Raising a lower bound a few operators at a time: some out-of-plane π and unpaired electrons of Ti(CO)(NH₂)⁻

Ti(CO)(NH₂)⁻, bent to 120°. Its heavy atoms lie in the xy plane. Bond lengths in Å: C–O 1.15. We keep 4 electrons in 4 localized ROHF/def2-SVP orbitals of the triplet, and freeze the other 42. Filled in the mean field: 1 = πz(C–O). Half filled: 2 = dyz(Ti), 3 = d(Ti). Empty: 4 = πz*(C–O).

Let a_p and b_p remove an up and a down electron from orbital p, and E_pq = a_p†a_q + b_p†b_q. Then H = Σ h_pq E_pq + ½ Σ (pq|rs) (E_pq E_rs − δ_qr E_ps) is defined by these rounded integrals, with h_pq = h_qp and (pq|rs) = (qp|rs) = (rs|pq). Any others are set to zero. That can drop small repulsion integrals, apart from their mean field, which we add to h. With that and the rounding, this H is only a model of the active space. Energies are in millihartree.
h11 = −1578, h22 = −1109, h33 = −1096, h44 = −1091, h12 = −9, h14 = 39, h24 = 66
(11|11) = 638, (11|22) = 218, (11|33) = 232, (11|44) = 496, (22|22) = 573, (22|33) = 486, (22|44) = 307, (33|33) = 482, (33|44) = 306, (44|44) = 531
(12|12) = 13, (13|13) = 2, (14|14) = 126, (23|23) = 18, (24|24) = 60, (34|34) = 5
(11|12) = 47, (11|14) = −102, (11|24) = −85, (22|12) = −21, (22|14) = 31, (22|24) = 101, (33|12) = −17, (33|14) = 29, (33|24) = 69, (44|12) = 2, (44|14) = 29, (44|24) = −63
(12|14) = −38, (12|24) = −7, (14|24) = 3, (23|34) = 4

E₀ is the lowest energy of this finite-basis H for 4 electrons with total spin 1. ⟨H⟩ is linear in the moments γ_pq = ⟨E_pq⟩ and Γ(pq|rs) = ⟨E_pq E_rs⟩ − δ_qr γ_ps, the spin-free one- and two-electron reduced density matrices (RDMs). As H is real, we can take the state to be real, with γ_pq = γ_qp and Γ(pq|rs) = Γ(rs|pq) = Γ(qp|sr). Minimizing ⟨H⟩ over all values of the moments that meet a chosen set of necessary conditions is a semidefinite program, and gives a lower bound (the variational 2-RDM method, or bootstrap).

Our operators are the excitations E_pq, the triplet excitations M_pq = √6 b_p†a_q, the singlet pairs S_pq = b_q a_p + b_p a_q, the triplet pairs T_pq = √6 a_q a_p, the hole pairs S† and T†, and c_p = √2 a_p and c†. The square roots only clear fractions. Averaging a state over all directions of its spin leaves γ and Γ unchanged, so we always do so, for trial states too. Then γ and Γ determine the averages of our operators' products. Normal ordering gives
⟨E_pq†E_rs⟩ = δ_pr γ_qs + Γ(qp|rs)
⟨M_pq†M_rs⟩ = 3δ_pr γ_qs − Γ(qp|rs) − 2Γ(qs|rp)
⟨S_pq†S_rs⟩ = Γ(pr|qs) + Γ(ps|qr)
⟨T_pq†T_rs⟩ = Γ(pr|qs) − Γ(ps|qr)
For holes, add 2δ_pq w_rs + 2δ_rs w_pq − δ_ps w_rq − δ_rq w_ps to each Γ(pq|rs), where w = δ − γ.

The N-representability conditions that we impose are:
- Sum rules, two for the number of electrons and one for the total spin: Σ γ_pp = 4, Σ_r Γ(pq|rr) = 3γ_pq and Σ Γ(pq|qp) = −4.
- Box bounds: 0 ≤ γ_pp ≤ 2, 0 ≤ Γ(pp|qq) ≤ 4, and any other γ is within ±1 and Γ within ±2.
- ⟨A†A⟩ ≥ 0 for each single operator A above.
- The square O†O has ⟨O†O⟩ ≥ 0 for every real combination O of the operators in a chosen basis, so that their moment matrix ⟨A†B⟩ is positive semidefinite. It has a block for each type of operator, and the constant 1 counts as type E. Complete blocks give the P (S, T), Q (S†, T†) and G (E, M) conditions.

This H is small enough to diagonalize, so we do that first. To make a trial state, we take the main kets of the exact lowest state, and optimize and round their amplitudes. This trial state, which we don't normalize, gives an upper bound. In its kets, pq creates the singlet pair a_p†b_q† + a_q†b_p†, pp creates a_p†b_p†, and a lone p creates a_p†.
ψ = 50|11 2 3⟩ − 6|44 2 3⟩ + 2|22 3 4⟩ + |14 2 3⟩ + |22 1 3⟩ − |24 1 3⟩
Its energy is U ≈ −3387.148, and its correlation energy, counted from its first ket, is 17.1. The orbitals hold 1.97, 1.00, 1.00 and 0.03 electrons. By the gap we mean U minus the lower bound, and by a gain or loss a rise or fall of the lower bound. We also solve with complete blocks beforehand, and use that bound and E₀ to judge our progress and decide when to stop.

We start from an empty basis, and add 14 operators by a quick search that, after each solve, takes the candidate with the highest estimated gain per operator. That gives this basis:
Block S: all but S13, S14, S23 and S34
Block S†: S11†, S12†, S14†, S22†, S24†
Block T†: T12†, T14†, T24†
The bound is then −3537.5.

At each step we look for single operators or small groups that would rule out the current minimizer, and shortlist them, mainly by cheap estimates that use ψ. We try each candidate by solving again, and keep the one that raises the bound most per operator. Those that we show or work through are picked afterwards: the winner, and a sample that favours large gains and violations. Choices are made before rounding, and ties or very near ties are broken arbitrarily. Gains, losses and computed bounds follow from the rounded gaps, so a very small gain or loss shows as zero. Moments, matrix entries, weights and other diagnostics are each rounded from unrounded values, so they can disagree in the last digits, or show as zero when small. Numbers are computed in floating point unless they are called proved. Proved bounds are rounded outwards, and the windows between them come from the printed numbers, as do percentages. By the minimizer we mean the optimal moments, taken near their analytic centre if they aren't unique.

The dual solution is a certificate: it writes ⟨H⟩ as the bound plus nonnegative terms, such as weighted squares. A term's slack is its value in ψ, so the slacks add up to the gap and show where the bound, or ψ, falls short. In a tight certificate, an operator's square can therefore have a large weight only if the operator nearly annihilates ψ. A certificate's split into squares isn't unique, so squares that we quote in different places can come from different splits. In tables, O combines the new operators, and perhaps some already in the basis, so that its square has a negative average at the minimizer.

Step 1. The gap is 150.4. We try 22 candidates, and show 9.
Slack in each block or other part of the certificate, leaving out any that rounds to zero: box bounds 16, single operators 53, S 60, S† 15, T† 6.
Terms with most slack, taking at most one from each block: the square of S44 + 0.96 S11 + 0.78 S22 + 0.53 S12 + … with weight 19 has 57; the square of T23† with weight 23 has 47; 8.0(2 + Γ(23|34)) has 16.
The off-diagonal moments that lower the minimizer's energy most, relative to ψ, are Γ(24|33) = −1.07 (−0.01 in ψ; coefficient 138 in ⟨H⟩, counting every term with this moment), Γ(14|22) = −1.58 (0.05 in ψ; coefficient 62 in ⟨H⟩) and γ24 = −0.57 (−0.01 in ψ; coefficient 132 in ⟨H⟩).
add | O | ⟨O†O⟩ | in ψ | gain
E21, E24 | E21 − 0.8 E24 | −1.1 | 0.90 | 2.7
E32, E34 | E34 + 0.8 E32 | −3.5 | 0.01 | 19.2
M11, M21 | M21 − 0.4 M11 | −0.53 | 2.9 | 2.9
M23, M43 | M43 − 0.8 M23 | −4.1 | 4.2 | 15.9
M24, M33 | M24 − 0.9 M33 | −6.6 | 2.5 | 14.6
M24, M33, M42 | M33 − 0.8 M24 − 0.6 M42 | −10 | 4.1 | 14.7
S14 | S14 + 0.8 S11 | −1.7 | 2.7 | 9.8
S23, S34 | S23 + 0.9 S34 | −4.9 | 0.01 | 22.0
S44† | S14† − 0.7 S44† | −1.4 | 2.1 | 13.2
We keep S44†, which puts a singlet pair into πz*(C–O).

Step 2. The gap is 137.2. We try 22 candidates, and show 9.
(a) The minimizer has Γ(23|34) = −2 (0.00 in ψ; coefficient 8 in ⟨H⟩) and Γ(24|33) = −0.99 (−0.01 in ψ; coefficient 138 in ⟨H⟩). For A = S23† and B = S34†,
⟨A†A⟩ = 2 − γ22 − γ33 + Γ(22|33) + Γ(23|32) = 0
⟨A†B⟩ = −γ24 + Γ(23|34) + Γ(24|33) = −2.77, ⟨B†B⟩ = 2 − γ33 − γ44 + Γ(33|44) + Γ(34|43) = 0.88
So O = A + 0.9B has ⟨O†O⟩ = −4.3, against 0.80 in ψ.
Adding S23† and S34† gains 21.3, though neither helps alone.
(b) The minimizer has Γ(23|34) = −2 (0.00 in ψ; coefficient 8 in ⟨H⟩), γ22 = 1.03, γ33 = 1.12, γ44 = 0.74, Γ(22|44) = 0.54, Γ(24|24) = −0.17, Γ(24|33) = −0.99, Γ(24|42) = 0.13 and Γ(33|33) = 0.52. For O = M33 − 0.8 M24 − 0.7 M42,
⟨O†O⟩ = [3γ33 − 3Γ(33|33)] + 0.64[3γ44 − 2Γ(22|44) − Γ(24|42)] + 0.49[3γ22 − 2Γ(22|44) − Γ(24|42)] + 3[2Γ(23|34) + Γ(24|33)] − 3.36Γ(24|24) = 1.80 + 0.65 + 0.92 − 14.97 + 0.57 = −11.03, against 4.5 in ψ.
Adding M24, M33 and M42 gains 14.7.
Gains from other candidates: E23 and E43 → 11.0; E32 and E34 → 16.2; M24 and M33 → 14.4; M32 and M34 → 14.4; S14 → 8.8; S23 and S34 → 21.0; S33† → 2.3.
We keep S23† and S34†.

Step 3. The gap is 115.9. We try 22 candidates, and show 9.
(a) The minimizer has Γ(14|44) = −0.45 (−0.01 in ψ; coefficient 58 in ⟨H⟩), Γ(11|44) = 0, Γ(14|41) = 0 and Γ(44|44) = 0.16. For O = S14 + 0.8 S44,
⟨O†O⟩ = [Γ(11|44) + Γ(14|41)] + 1.28Γ(44|44) + 3.2Γ(14|44) = 0.00 + 0.20 − 1.44 = −1.24, against 0.02 in ψ.
Adding S14 gains 7.3.
(b) The minimizer has γ11 = 1.157 (1.97 in ψ), Γ(11|11) = 0.32, Γ(11|12) = −0.341, Γ(11|22) = 2.09 and Γ(12|21) = −0.98. For O = M21 − 0.4 M11,
⟨O†O⟩ = [3γ11 − 2Γ(11|22) − Γ(12|21)] + 0.16[3γ11 − 3Γ(11|11)] + 2.4Γ(11|12) = 0.271 + 0.402 − 0.818 = −0.145, against 2.9 in ψ.
Adding M11 and M21 gains 0.3.
(c) The minimizer has Γ(24|33) = −0.88 (−0.01 in ψ; coefficient 138 in ⟨H⟩), Γ(23|32) = −0.13 (−1.00 in ψ; coefficient 18 in ⟨H⟩), Γ(22|33) = 0.28 (1.00 in ψ), Γ(23|34) = 0.55, Γ(33|44) = 1.41 and Γ(34|43) = −0.71. For O = T23 − 0.6 T34,
⟨O†O⟩ = [Γ(22|33) − Γ(23|32)] + 0.36[Γ(33|44) − Γ(34|43)] − 1.2[Γ(23|34) − Γ(24|33)] = 0.41 + 0.76 − 1.72 = −0.55, against 2.0 in ψ.
Adding T23 and T34 gains 2.9.
Gains from other candidates: E11 and E22 → 10.9; M12 and M14 → 5.0; M12 and M42 → 1.3; M31 and M34 → 0.4; S13† → 0.0; S33† → 2.6.
We keep S14, which takes a singlet pair from πz(C–O) and πz*(C–O). Since S14 takes an electron from the nearly empty πz*(C–O), it nearly annihilates ψ, and its square averages to only 0.0035 there. The new certificate has S14 in the square of S14 + 0.27 S24 − 0.17 S12 + 0.08 S11 + …, with weight 86, and its cross terms with S14 supply −30 of the coefficient −76 of Γ(12|41) in ⟨H⟩.

Step 4. The gap is 108.6. We try 22 candidates, and show 7.
(a) The minimizer has Γ(23|23) = −0.36 (0.00 in ψ; coefficient 18 in ⟨H⟩) and Γ(13|23) = 0.42 (0.00 in ψ; coefficient 0 in ⟨H⟩). For A = S22†, B = S33† and C = S12†,
⟨A†A⟩ = 4 − 4γ22 + 2Γ(22|22) = 0.18
⟨A†B⟩ = 2Γ(23|23) = −0.72, ⟨B†B⟩ = 4 − 4γ33 + 2Γ(33|33) = 0.87
⟨A†C⟩ = −2γ12 + 2Γ(12|22) = 0.11, ⟨B†C⟩ = 2Γ(13|23) = 0.84, ⟨C†C⟩ = 2 − γ11 − γ22 + Γ(11|22) + Γ(12|21) = 0.81
So O = A + 0.9B − 0.6C has ⟨O†O⟩ = −1.2, against 0.01 in ψ.
Adding S33† gains 2.3.
(b) The minimizer has γ11 = 1.178 (1.97 in ψ), Γ(11|11) = 0.36, Γ(11|12) = −0.34, Γ(11|22) = 2.21 and Γ(12|21) = −1.11. For O = M21 − 0.4 M11,
⟨O†O⟩ = [3γ11 − 2Γ(11|22) − Γ(12|21)] + 0.16[3γ11 − 3Γ(11|11)] + 2.4Γ(11|12) = 0.224 + 0.393 − 0.816 = −0.199, against 2.9 in ψ.
Adding M11 and M21 gains 0.5.
Gains from other candidates: E11, E22 and E24 → 30.4; E11, E22 and E33 → 70.4; E12 and E42 → 4.4; E23 and E34 → 1.1; M12 and M14 → 3.5.
We keep E11, E22 and E33. To see why E22 and E11 go together, note that E22|11 2 3⟩ = 0.5 E11|11 2 3⟩. So this ket of ψ is annihilated by E22 − 0.5 E11. Its square averages to 0.022 in ψ, against 1.0 for E22 alone. The new certificate has E11 in the square of E11 − 0.97 E22 − 0.63 E33, with weight 69.

Step 5. The gap is 38.2. We try 22 candidates, and show 8.
Slack by part: single operators 0.9, E 14.1, S 10.3, S† 8.8, T† 4.1.
(a) The minimizer has Γ(12|33) = 0.69 (−0.02 in ψ; coefficient −34 in ⟨H⟩) and γ12 = −0.40 (−0.02 in ψ; coefficient −18 in ⟨H⟩). For A = S13† and B = S23†,
⟨A†A⟩ = 2 − γ11 − γ33 + Γ(11|33) + Γ(13|31) = 0.00
⟨A†B⟩ = −γ12 + Γ(12|33) + Γ(13|32) = 1.09, ⟨B†B⟩ = 2 − γ22 − γ33 + Γ(22|33) + Γ(23|32) = 0.01
So O = A − B has ⟨O†O⟩ = −2.2, against 0.01 in ψ.
Adding S13† gains 0.0. The new minimizer satisfies this square mainly by moving Γ(13|32) from 0 to −1.09.
(b) The minimizer has Γ(24|33) = −0.52 (−0.01 in ψ; coefficient 138 in ⟨H⟩) and γ24 = −0.27 (−0.01 in ψ; coefficient 132 in ⟨H⟩). For A = E24, B = E11, C = E22 and D = E33,
⟨A†A⟩ = γ44 + Γ(24|42) = 0.11
⟨A†B⟩ = Γ(11|24) = −0.18, ⟨B†B⟩ = γ11 + Γ(11|11) = 2.85
⟨A†C⟩ = γ24 + Γ(22|24) = −0.45, ⟨B†C⟩ = Γ(11|22) = 1.90, ⟨C†C⟩ = γ22 + Γ(22|22) = 1.44
⟨A†D⟩ = Γ(24|33) = −0.52, ⟨B†D⟩ = Γ(11|33) = 1.60, ⟨C†D⟩ = Γ(22|33) = 0.79, ⟨D†D⟩ = γ33 + Γ(33|33) = 1.34
So O = A − 0.6B + 0.6C + 0.6D has ⟨O†O⟩ = −0.76, against 0.025 in ψ.
Adding E24 gains 22.5.
(c) The minimizer has Γ(12|44) = −1.15 (0.00 in ψ; coefficient 4 in ⟨H⟩), γ44 = 0.27, Γ(11|44) = 0.04, Γ(14|41) = −0.02, Γ(14|42) = 1.09, Γ(22|44) = 0.39 and Γ(24|42) = −0.16. For O = M24 − 0.8 M14,
⟨O†O⟩ = [3γ44 − 2Γ(22|44) − Γ(24|42)] + 0.64[3γ44 − 2Γ(11|44) − Γ(14|41)] + 1.6[2Γ(12|44) + Γ(14|42)] = 0.19 + 0.48 − 1.94 = −1.27, against 0.11 in ψ.
Adding M14 and M24 gains 5.9.
Gains from other candidates: the constant → 15.9; E12, E21 and E44 → 28.9; E14 and E24 → 29.4; E44 → 15.9; T14 and T24 → 9.3.
We keep E24, which moves an electron from πz*(C–O) to dyz(Ti). Since E24 takes an electron from the nearly empty πz*(C–O), it nearly annihilates ψ, and its square averages to only 0.018 there. The new certificate has E24 in the square of E22 − 0.83 E11 + 0.76 E24 + 0.7 E33, with weight 52, and its cross terms with E24 supply 55 of the coefficient 138 of Γ(24|33) in ⟨H⟩.

Step 6. The gap is 15.67. We try 22 candidates, and show 10.
Slack by part: single operators 1.0, E 2.4, S 3.6, S† 4.6, T† 4.1.
Terms with most slack: the square of T14† − 0.55 T12† + 0.16 T24† with weight 50 has 4.0; the square of S14† + 0.26 S12† − 0.23 S24† − 0.2 S22† + … with weight 60 has 2.6; the square of E22 − 0.83 E11 + 0.76 E24 + 0.7 E33 with weight 52 has 2.4.
(a) The minimizer has Γ(12|44) = −0.36 (0.00 in ψ; coefficient 4 in ⟨H⟩). For A = M24, B = M14 and C = M41,
⟨A†A⟩ = 3γ44 − 2Γ(22|44) − Γ(24|42) = 0.12
⟨A†B⟩ = −2Γ(12|44) − Γ(14|42) = 0.40, ⟨B†B⟩ = 3γ44 − 2Γ(11|44) − Γ(14|41) = 0.29
⟨A†C⟩ = −3Γ(14|24) = −0.40, ⟨B†C⟩ = −3Γ(14|14) = 0.93, ⟨C†C⟩ = 3γ11 − 2Γ(11|44) − Γ(14|41) = 5.61
So O = A − 0.9B + 0.2C has ⟨O†O⟩ = −0.64, against 0.10 in ψ.
Adding M14, M24 and M41 gains 4.19.
(b) The minimizer has Γ(14|42) = 0.32 (0.00 in ψ; coefficient 6 in ⟨H⟩), γ44 = 0.11, Γ(14|41) = 0.02 and Γ(24|42) = −0.04. For O = E24 − 0.9 E14,
⟨O†O⟩ = [γ44 + Γ(24|42)] + 0.81[γ44 + Γ(14|41)] − 1.8Γ(14|42) = 0.07 + 0.11 − 0.58 = −0.40, against 0.040 in ψ.
Adding E14 gains 6.83.
(c) The minimizer has Γ(12|33) = 0.15 (−0.02 in ψ; coefficient −34 in ⟨H⟩) and Γ(11|12) = −0.21 (−0.02 in ψ; coefficient 94 in ⟨H⟩). For A = E12, B = E33 and C = E11,
⟨A†A⟩ = γ22 + Γ(12|21) = 0.06
⟨A†B⟩ = Γ(12|33) = 0.15, ⟨B†B⟩ = γ33 + Γ(33|33) = 0.98
⟨A†C⟩ = γ12 + Γ(11|12) = −0.42, ⟨B†C⟩ = Γ(11|33) = 1.85, ⟨C†C⟩ = γ11 + Γ(11|11) = 3.72
So O = A − 0.8B + 0.5C has ⟨O†O⟩ = −0.52, against 0.059 in ψ.
Adding E12 gains 5.73.
Gains from other candidates: E14, E21 and E41 → 9.21; E44 → 5.16; M14 and M24 → 1.94; S13, S23 and S34 → 1.48; S23 and S34 → 1.48; S13† → 0.00; T14 and T24 → 5.25.
We keep E14, which moves an electron from πz*(C–O) to πz(C–O).

Step 7. The gap is 8.84. We try 20 candidates, and show 9.
Slack by part: single operators 1.0, E 2.8, S 2.1, S† 2.8, T† 0.1.
Terms with most slack: the square of E24 + 0.98 E22 − 0.89 E11 + 0.84 E33 + … with weight 42 has 2.5; the square of S44 − 0.55 S24 + 0.2 S11 − 0.18 S14 + … with weight 85 has 1.9.
(a) The minimizer has Γ(14|33) = 0.11 (0.05 in ψ; coefficient 58 in ⟨H⟩) and Γ(24|33) = −0.08 (−0.01 in ψ; coefficient 138 in ⟨H⟩). For A = E33, B = E14, C = E24 and D = 1,
⟨A†A⟩ = γ33 + Γ(33|33) = 0.989
⟨A†B⟩ = Γ(14|33) = 0.113, ⟨B†B⟩ = γ44 + Γ(14|41) = 0.101
⟨A†C⟩ = Γ(24|33) = −0.077, ⟨B†C⟩ = Γ(14|42) = 0.064, ⟨C†C⟩ = γ44 + Γ(24|42) = 0.120
⟨A†D⟩ = γ33 = 0.981, ⟨B†D⟩ = γ14 = 0.064, ⟨C†D⟩ = γ24 = −0.066, ⟨D†D⟩ = 1
So O = A − 0.8B + 0.5C − 0.9D has ⟨O†O⟩ = −0.030, against 0.025 in ψ.
Adding the constant gains 4.56.
(b) The minimizer has Γ(11|12) = −0.10 (−0.02 in ψ; coefficient 94 in ⟨H⟩) and γ12 = −0.09 (−0.02 in ψ; coefficient −18 in ⟨H⟩). For A = E12, B = E33 and C = E11,
⟨A†A⟩ = γ22 + Γ(12|21) = 0.023
⟨A†B⟩ = Γ(12|33) = −0.014, ⟨B†B⟩ = γ33 + Γ(33|33) = 0.99
⟨A†C⟩ = γ12 + Γ(11|12) = −0.19, ⟨B†C⟩ = Γ(11|33) = 1.87, ⟨C†C⟩ = γ11 + Γ(11|11) = 3.76
So O = A − 0.7B + 0.4C has ⟨O†O⟩ = −0.070, against 0.031 in ψ.
Adding E12 gains 1.90.
Gains from other candidates: E12 and E42 → 3.17; E44 → 4.56; M14, M24 and M44 → 0.53; S23 and S34 → 0.78; S13† → 0.00; S33† → 0.11; T14 and T24 → 1.79.
We keep the constant.

Step 8. The gap is 4.28. We try 22 candidates, and show 10.
Terms with most slack: the square of S12† + 0.37 S11† − 0.17 S24† + 0.12 S14† + … with weight 24 has 0.8; the square of S44 − 0.55 S24 − 0.24 S14 + 0.17 S11 + … with weight 77 has 0.7.
(a) The minimizer has Γ(12|24) = 0.14 (0.01 in ψ; coefficient −14 in ⟨H⟩) and Γ(14|14) = −0.28 (−0.24 in ψ; coefficient 126 in ⟨H⟩). For A = M14, B = M41 and C = M22,
⟨A†A⟩ = 3γ44 − 2Γ(11|44) − Γ(14|41) = 0.125
⟨A†B⟩ = −3Γ(14|14) = 0.85, ⟨B†B⟩ = 3γ11 − 2Γ(11|44) − Γ(14|41) = 5.84
⟨A†C⟩ = −2Γ(12|24) − Γ(14|22) = −0.32, ⟨B†C⟩ = −2Γ(12|24) − Γ(14|22) = −0.32, ⟨C†C⟩ = 3γ22 − 3Γ(22|22) = 2.98
So O = A − 0.14B + 0.1C has ⟨O†O⟩ = −0.024, against 0.027 in ψ.
Adding M14, M22 and M41 gains 0.31.
(b) The minimizer has Γ(23|34) = −0.09 (0.00 in ψ; coefficient 8 in ⟨H⟩), Γ(22|33) = 1.00, Γ(23|32) = −0.99, Γ(24|33) = −0.03, Γ(33|44) = 0.05 and Γ(34|43) = −0.05. For O = S23 + S34,
⟨O†O⟩ = [Γ(22|33) + Γ(23|32)] + [Γ(33|44) + Γ(34|43)] + 2[Γ(23|34) + Γ(24|33)] = 0.01 + 0.00 − 0.24 = −0.23, against 0.007 in ψ.
Adding S23 and S34 gains 0.43, though neither helps alone.
(c) The minimizer has Γ(12|44) = −0.027 (0.000 in ψ; coefficient 4 in ⟨H⟩) and Γ(14|14) = −0.28 (−0.24 in ψ; coefficient 126 in ⟨H⟩). For A = M14, B = M24 and C = M41,
⟨A†A⟩ = 3γ44 − 2Γ(11|44) − Γ(14|41) = 0.125
⟨A†B⟩ = −2Γ(12|44) − Γ(14|42) = 0.027, ⟨B†B⟩ = 3γ44 − 2Γ(22|44) − Γ(24|42) = 0.06
⟨A†C⟩ = −3Γ(14|14) = 0.85, ⟨B†C⟩ = −3Γ(14|24) = −0.16, ⟨C†C⟩ = 3γ11 − 2Γ(11|44) − Γ(14|41) = 5.84
So O = A − 0.6B − 0.16C has ⟨O†O⟩ = −0.039, against 0.033 in ψ.
Adding M14, M24 and M41 gains 0.47.
Gains from other candidates: E21 → 0.46; E41 → 1.19; M11 and M21 → 0.04; M12 and M44 → 0.11; S13† → 0.00; S33† → 0.16; T14 and T24 → 0.39.
We keep E41, which moves an electron from πz(C–O) to πz*(C–O). Note that E14|44 2 3⟩ = E41|11 2 3⟩. These kets have amplitudes −6 and 50 in ψ, so they cancel in E14 + 0.12 E41. Its square averages to 0.0052 in ψ, against 0.033 for E14 alone. The new certificate has E41 in the square of E14 − 0.83 E33 + 0.15 E41 + 1.57 + …, with weight 53, and its cross terms with E41 supply 25 of the coefficient 78 of γ14 in ⟨H⟩.

Step 9. The gap is 3.09. We try 19 candidates, and show 6.
Slack by part: single operators 0.74, E 0.18, S 0.88, S† 0.91, T† 0.38.
add | O | ⟨O†O⟩ | in ψ | gain
E21 | E24 + E33 + 0.3 E14 − 0.2 E21 − 1 | −0.0067 | 0.033 | 0.11
E32, E34 | E34 + 0.9 E32 | −0.19 | 0.008 | 0.41
M14, M22, M41 | M14 − 0.13 M41 + 0.1 M22 | −0.019 | 0.025 | 0.17
M14, M44 | M44 − 0.2 M14 | −0.0047 | 0.0069 | 0.05
S23, S34 | S34 + 0.9 S23 | −0.21 | 0.008 | 0.45
S33† | S33† + 0.8 S11† | −0.17 | 0.040 | 0.07
We keep S23 and S34.

Step 10. The gap is 2.639. We try 22 candidates, and show 9.
Terms with most slack: the square of S44 − 0.77 S24 − 0.35 S14 + 0.17 S11 + … with weight 63 has 0.7; the square of S14† − 0.59 S12† − 0.31 S11† + 0.06 S22† + … with weight 101 has 0.35; the square of T14† − 0.3 T12† − 0.03 T24† with weight 111 has 0.35.
add | O | ⟨O†O⟩ | in ψ | gain
E13, E31 | E13 + 0.1 E31 | −0.0013 | 0.026 | 0.002
E13, E32, E34 | E34 − 0.8 E32 + 0.6 E13 | −0.010 | 0.032 | 0.025
E21 | E33 + 0.8 E24 − 0.16 E21 − 1 | −0.0019 | 0.021 | 0.072
E32, E34 | E34 − 0.6 E32 | −0.0040 | 0.023 | 0.018
E42 | E14 − 0.2 E24 + 0.14 E41 − 0.05 E33 − 0.05 E42 | −0.0019 | 0.0046 | 0.226
M11, M44 | M44 + 0.3 M11 | −0.0015 | 0.010 | 0.014
M12, M44 | M44 + 0.2 M12 | −0.0021 | 0.012 | 0.026
M14, M22, M41 | M14 − 0.13 M41 + 0.1 M22 | −0.021 | 0.025 | 0.152
S33† | S33† + 0.8 S11† | −0.21 | 0.040 | 0.118
We keep E42, which moves an electron from dyz(Ti) to πz*(C–O). The new certificate has E42 in the square of E14 − 0.94 E22 − 0.05 E42 + 1.81 + …, with weight 62.

Step 11. The gap is 2.413. We try 22 candidates, and show 7.
add | O | ⟨O†O⟩ | in ψ | gain
E21 | E14 + 0.13 E41 − 0.05 E21 − 0.03 E11 − 0.03 E42 | −0.0012 | 0.0012 | 0.133
E31, E34 | E34 − 0.05 E31 | −0.0022 | 0.014 | 0.000
M11, M44 | M44 + 0.4 M11 | −0.0025 | 0.0093 | 0.025
M14, M22, M41 | M14 − 0.13 M41 + 0.1 M22 | −0.017 | 0.025 | 0.167
M33, M44 | M44 − 0.01 M33 | −0.00039 | 0.012 | 0.004
S13† | S13† + S23† | −0.0064 | 0.018 | 0.000
S33† | S33† + 0.8 S11† | −0.20 | 0.040 | 0.110
We keep E21, which moves an electron from πz(C–O) to dyz(Ti).

Steps 12 and 13, showing only what we keep:
step | gap | add | O | ⟨O†O⟩ | in ψ | gain
12 | 2.280 | M14, M21, M22, M41 | M14 − 0.13 M41 + 0.1 M22 + 0.05 M21 | −0.020 | 0.021 | 0.393
13 | 1.887 | E12 | E12 + 0.3 E14 − 0.1 E42 | −0.0054 | 0.025 | 0.176

With 20 operators added, the bound is −3388.859 and the gap is 1.711. We stop here, because little is left to gain in this way.

Gains from completing one block: E → 0.021; M → 0.272; S → 0.000; S† → 0.039; T → 0.000; T† → 0.000.
Completing every block, which gives all of P, Q and G, would leave a gap of 1.348. Adding the T1 and T2 conditions as well, ⟨O†O + OO†⟩ ≥ 0 for every cubic O, would leave 0.165.

To see which of the first 12 choices still matter, we take each out of the final basis in turn:
operators | gain when added | loss if removed now
S44† | 13.2 | 1.95
S23†, S34† | 21.3 | 0.000
S14 | 7.3 | 0.024
E11, E22, E33 | 70.4 | 99.0
E24 | 22.5 | 2.51
E14 | 6.83 | 1.066
1 | 4.56 | 2.78
E41 | 1.19 | 0.141
S23, S34 | 0.45 | 0.651
E42 | 0.226 | 0.444
E21 | 0.133 | 0.072
M14, M21, M22, M41 | 0.393 | 0.515

Every eigenstate is also stationary, with ⟨[H, E_pq]⟩ = 0, which is linear in the same moments.
This is what the most violated of these conditions would have gained at step 4, where the gap was 108.6 and our choice gained 70.4:
condition | value at the minimizer | gain
⟨[H, E12]⟩ = 0 | −40 | 0.0
⟨[H, E14]⟩ = 0 | 8.4 | 0.0
⟨[H, E24]⟩ = 0 | −16 | 0.1
Imposing them for all p and q gains 1.9 at that step, 0.001 with the final basis, and 0.000 with complete blocks.

The sum-of-squares certificate for the conditions that we chose, rounded to rational numbers and verified in exact arithmetic, proves E₀ ≥ −3388.859. These are some of its main squares:
weight | operator | slack
213 | S14† − 0.34 S11† − 0.32 S12† + … | 0.01
180 | E22 + 0.75 E33 + 0.43 E24 − 1.7 + … | 0.17
76 | S11† + 0.13 S44† − 0.11 S24† + 0.03 S22† + … | 0.11
70 | S44 − 0.46 S24 + 0.2 S22 + 0.14 S11 + … | 0.39
47 | M14 − 0.13 M41 + 0.06 M21 + 0.04 M22 | 0.15
34 | E14 + 0.29 E12 − 0.24 E33 + 0.32 + … | 0.09
Note that E33|11 2 3⟩ = |11 2 3⟩. So this ket of ψ is annihilated by E33 − 1. Its square averages to 0 in ψ, against 1.0 for E33 alone.

With the trial state, we have proved −3388.859 ≤ E₀ ≤ −3387.148, a window of 1.711, or 10% of ψ's correlation energy. Our earlier diagonalization gave E₀ ≈ −3387.313, so the lower bound is off by 1.546 and the upper by 0.165.